Hydrogen in a lens-shaped cavity and an electric field

Hard paraboloids keep an electron to r + z < 4 and r − z < 8, with H = −½∇² − 1/r − 0.05z, in atomic units. Enclose E, the lowest level with L_z = 0, in the 3D continuum.

Bounds are rounded outwards (lower ones down, upper ones up), as are the least and greatest ratios before they are added. Gaps come from the printed numbers.

The cavity runs from z = −4 to 2, so the free atom gives E ≥ −0.5 − 0.1.

With ξ = r + z, η = r − z and ψ = f(ξ)g(η), r(H − ε)ψ/ψ = α(ξ) + β(η) − 1, where
  αf = −ξf″ − f′ + (−0.0125ξ² − ½εξ)f,
  βg = −ηg″ − g′ + (0.0125η² − ½εη)g.
For positive f and g that vanish at the wall, min α + min β ≥ 1 proves E ≥ ε, and max α + max β ≤ 1 proves E ≤ ε, since (H − ε)ψ/ψ then has one sign (Barta). Put ξ = 4t in f and η = 8t in g, with derivatives in t from now on. When a quotient's numerator and denominator are expanded in t^j(1 − t)^(n − j), it is a weighted mean of the ratios of their coefficients.

At ε = −0.6:
  αf = −0.25t f″ − 0.25f′ + (1.2t − 0.2t²)f, and a finite α needs f″(1) = −f′(1),
  f = (1 − t)(5 − 6t + 4t² − t³) = 5 − 11t + 10t² − 5t³ + t⁴,
  α = (2.75 − 1.25t − 4.2t² + 6t³ − 2t⁴ + 0.2t⁵)/(5 − 6t + 4t² − t³),
  with ratios 2.75/5 ≈ 0.550, 12.5/19 ≈ 0.658, 18.3/30 ≈ 0.610, 13.4/25 ≈ 0.536, 6.15/11 ≈ 0.559, 1.5/2 ≈ 0.750.
  βg = −0.125t g″ − 0.125g′ + (2.4t + 0.8t²)g, and a finite β needs g″(1) = −g′(1),
  g = (1 − t)(25 − 77t + 109t² − 84t³ + 35t⁴ − 6t⁵) = 25 − 102t + 186t² − 193t³ + 119t⁴ − 41t⁵ + 6t⁶,
  β = (12.75 − 20.25t − 27.925t² + 98.875t³ − 87.4t⁴ + 16.8t⁵ + 13.6t⁶ − 4.8t⁷)/(25 − 77t + 109t² − 84t³ + 35t⁴ − 6t⁵),
  with ratios 12.75/25 ≈ 0.510, 69/98 ≈ 0.704, 118.325/172 ≈ 0.688, 101.75/181 ≈ 0.562, 70.1/124 ≈ 0.565, 32.6/55 ≈ 0.593, 8.625/15 ≈ 0.575, 1.65/2 ≈ 0.825.
Since 0.53 + 0.51 > 1, E ≥ −0.6.

At ε = −0.3:
  αf = −0.25t f″ − 0.25f′ + (0.6t − 0.2t²)f,
  f = (1 − t)(4 − 3t + t²) = 4 − 7t + 4t² − t³,
  α = (1.75 + 0.15t − 2.6t² + 1.2t³ − 0.2t⁴)/(4 − 3t + t²),
  with ratios 1.75/4 ≈ 0.438, 7.15/13 ≈ 0.550, 8.35/16 ≈ 0.522, 3.45/9 ≈ 0.383, 0.3/2 ≈ 0.150.
  βg = −0.125t g″ − 0.125g′ + (1.2t + 0.8t²)g,
  g = (1 − t)(13 − 31t + 36t² − 23t³ + 8t⁴ − t⁵) = 13 − 44t + 67t² − 59t³ + 31t⁴ − 9t⁵ + t⁶,
  β = (5.5 − 12.4t + 11.575t² − 5.225t³ + 5.7t⁴ − 8.8t⁵ + 5.2t⁶ − 0.8t⁷)/(13 − 31t + 36t² − 23t³ + 8t⁴ − t⁵),
  with ratios 5.5/13 ≈ 0.423, 26.1/60 ≈ 0.435, 52.675/123 ≈ 0.428, 59.15/147 ≈ 0.402, 45.05/111 ≈ 0.406, 22.2/53 ≈ 0.419, 5.775/15 ≈ 0.385, 0.75/2 ≈ 0.375.
Since 0.55 + 0.44 < 1, E ≤ −0.3.

Polynomials fitted to flatten α and β do better, and are checked exactly. Numerical solutions guide the fits and each ε. The ranges are taken at ε ≈ E, and gaps are relative to the free level's binding 1/2. Degrees 2, 3 and 4 gave no enclosure.
degree | range of α | range of β | lower | upper | relative gap | seconds
6 | 6.1e-4 | 0.012 | −0.425 | −0.408 | 0.034 | 0.2
8 | 4.9e-6 | 8.1e-5 | −0.41422 | −0.41411 | 2.2e-4 | 0.1
11 | 1.6e-9 | 2.1e-7 | −0.41416383 | −0.41416358 | 5.0e-7 | 0.2
α and β approach the separation constants 0.5166 and 0.4834 (uncertified).

Varying the limit on r + z:
limit on r + z | lower | upper
2.8 | −0.27186 | −0.27185
3.6 | −0.38180 | −0.38179
4 | −0.41417 | −0.41416
5.6 | −0.47610 | −0.47609